The best order of 8 unequal ions in a linear harmonic trap

8 classical particles move on the x axis: 2 of kind A (charge q = 1, trap energy 0.5x²), 3 of kind B (charge q = 2, trap energy x²), 2 of kind C (charge q = 3, trap energy 1.5x²) and 1 of kind D (charge q = 4, trap energy 2x²). A pair at distance r adds qq′/r. Find the order in the ground state, and enclose its energy E₀.

Bounds, including the cost of other orders, are rounded outwards (lower ones down, upper ones up), and the closest rival's energy down and its slack up. Percentages come from the printed bounds.

Clusters first. Write each trap energy as kx²/2. The k total 18, so Lagrange's identity bounds the trap energy below by Σ_pairs kk′r²/36, and each pair can be minimized alone.
pair | number | energy | best r | minimum
AA | 1 | (1/36)r² + 1/r | 2.621 | 0.5724
AB | 6 | (1/18)r² + 2/r | 2.621 | 1.1447
AC | 4 | (1/12)r² + 3/r | 2.621 | 1.7171
AD | 2 | (1/9)r² + 4/r | 2.621 | 2.2894
BB | 3 | (1/9)r² + 4/r | 2.621 | 2.2894
BC | 6 | (1/6)r² + 6/r | 2.621 | 3.4341
BD | 3 | (2/9)r² + 8/r | 2.621 | 4.5789
CC | 1 | (1/4)r² + 9/r | 2.621 | 5.1512
CD | 2 | (1/3)r² + 12/r | 2.621 | 6.8683
So E₀ ≥ 78.98. The sum of a triple's three such pair energies has the minimum (certified as below) ABA 3.120 (×3), ACA 4.295 (×2), ADA 5.458 (×1), ABB 5.031 (×6), ACB 6.815 (×12), ADB 8.575 (×6), ACC 9.299 (×2), ADC 11.658 (×4), BBB 7.663 (×1), BCB 10.096 (×6), BDB 12.481 (×3), BCC 13.313 (×3), BDC 16.324 (×6), CDC 20.906 (×1). Each pair lies in 6 triples, and dividing the total by 6 gives E₀ ≥ 86.08. The 70 clusters of 4, divided by 15, give 92.01. The 56 clusters of 5, divided by 20, give 96.81.

In a fixed order each pair energy is convex in x′ − x, so it lies above its tangent at trial positions, a constant force qq′/r². The particles then decouple. With G the net force on one from the others, minimizing kx²/2 − Gx gives E ≥ E_trial − Σ (kx − G)²/(2k) for that whole order. Take ABBCDCBA at −3.654, −2.716, −1.792, −0.818, 0.362, 1.581, 2.661, 3.612. For each later particle, a row gives the distance, the pair energy and the force on that particle.
A₁ | 0.938, 2.132196, 2.2731 | 1.862, 1.074114, 0.5769 | 2.836, 1.057828, 0.373 | 4.016, 0.996016, 0.248 | 5.235, 0.573066, 0.1095 | 6.315, 0.316706, 0.0502 | 7.266, 0.137627, 0.0189
B₂ | 0.924, 4.329004, 4.6851 | 1.898, 3.161222, 1.6656 | 3.078, 2.59909, 0.8444 | 4.297, 1.396323, 0.325 | 5.377, 0.743909, 0.1384 | 6.328, 0.316056, 0.0499
B₃ | 0.974, 6.160164, 6.3246 | 2.154, 3.71402, 1.7242 | 3.373, 1.778832, 0.5274 | 4.453, 0.898271, 0.2017 | 5.404, 0.370096, 0.0685
C₄ | 1.18, 10.169492, 8.6182 | 2.399, 3.751563, 1.5638 | 3.479, 1.724634, 0.4957 | 4.43, 0.677201, 0.1529
D₅ | 1.219, 9.844135, 8.0756 | 2.299, 3.479774, 1.5136 | 3.25, 1.230769, 0.3787
C₆ | 1.08, 5.555556, 5.144 | 2.031, 1.477105, 0.7273
B₇ | 0.951, 2.103049, 2.2114
particle | G | kx | slack
A₁ | −3.6496 | −3.654 | 9.7×10⁻⁶
B₂ | −5.4353 | −5.432 | 2.7×10⁻⁶
B₃ | −3.5844 | −3.584 | 4.0×10⁻⁸
C₄ | −2.4674 | −2.454 | 3.0×10⁻⁵
D₅ | 1.4669 | 1.448 | 4.5×10⁻⁵
C₆ | 4.73 | 4.743 | 2.8×10⁻⁵
B₇ | 5.3322 | 5.322 | 2.6×10⁻⁵
A₈ | 3.6076 | 3.612 | 9.7×10⁻⁶
The rows' pair energies sum to 6.287553 + 12.545604 + 12.921383 + 16.32289 + 14.554678 + 7.032661 + 2.103049, and the trap adds 35.883087. The minimum for ABBCDCBA is therefore in [107.65075, 107.65091].

trial for ABBCDCBA | lower | upper | gap/E₀
equal spacing 1 from −3.6, matched to the equilibrium | 98 | 109 | 10%
equilibrium rounded to 0.1 | 107.22 | 107.70 | 0.45%
equilibrium rounded to 0.01 | 107.6429 | 107.6515 | 0.0080%
equilibrium rounded to 0.001 | 107.65075 | 107.65091 | 0.00015%
Measured from the final upper bound, the cluster bounds leave 27%, 20%, 15% and 10%.

The closest rival, ABBDCCBA, taken at −3.64, −2.699, −1.767, −0.677, 0.502, 1.601, 2.675, 3.623, has the unbalanced forces 0.002, −0.004, 0.01, −0.02, 0.022, −0.012, 0.0003, −0.002, so it can't go below its energy less its slack, 107.65409 − 0.00019 = 107.6539. Certifying all 840 orders (up to reflection) at their equilibria, in interval arithmetic, took 1.5 s. The table has the lowest 14 and the highest two.
rank | order | spacings | E, at least
1 | ABBCDCBA | 0.94, 0.92, 0.97, 1.18, 1.22, 1.08, 0.95 | 107.650893
2 | ABBDCCBA | 0.94, 0.93, 1.09, 1.18, 1.10, 1.07, 0.95 | 107.65408
3 | ABCBDCBA | 0.95, 1.07, 0.96, 1.04, 1.21, 1.08, 0.95 | 107.764
4 | ABBCCDBA | 0.94, 0.92, 0.97, 1.06, 1.20, 1.21, 0.96 | 107.823
5 | AABCDCBB | 0.73, 0.79, 1.01, 1.19, 1.19, 1.02, 1.03 | 107.838
6 | AABDCCBB | 0.73, 0.80, 1.13, 1.18, 1.08, 1.01, 1.03 | 107.915
7 | ABBCDBCA | 0.94, 0.92, 0.97, 1.18, 1.07, 1.03, 1.11 | 107.924
8 | AABCCDBB | 0.73, 0.79, 1.00, 1.07, 1.19, 1.14, 1.04 | 107.930
9 | ABCCBDBA | 0.95, 1.07, 1.09, 0.93, 1.05, 1.20, 0.96 | 107.952
10 | ABBDCBCA | 0.94, 0.93, 1.09, 1.17, 0.95, 1.02, 1.11 | 107.953
11 | ABCBCDBA | 0.94, 1.06, 0.95, 0.93, 1.19, 1.20, 0.96 | 107.963
12 | ABBCDCAB | 0.94, 0.92, 0.97, 1.18, 1.21, 0.87, 0.83 | 107.974
13 | AACCDBBB | 0.74, 0.94, 1.13, 1.18, 1.06, 0.88, 1.02 | 107.978
14 | ABBDCCAB | 0.94, 0.93, 1.09, 1.18, 1.09, 0.87, 0.83 | 107.981
839 | CCBBAABD | 1.24, 0.93, 0.76, 0.60, 0.47, 0.63, 1.12 | 111.57
840 | CCBAABBD | 1.23, 0.92, 0.60, 0.46, 0.60, 0.79, 1.13 | 111.63
The first equilibrium's energy is at most 107.650894. So 107.650893 ≤ E₀ ≤ 107.650894, and the ground state is ABBCDCBA. Any inequivalent order costs at least 0.0031 more, about 0.0029% of E₀.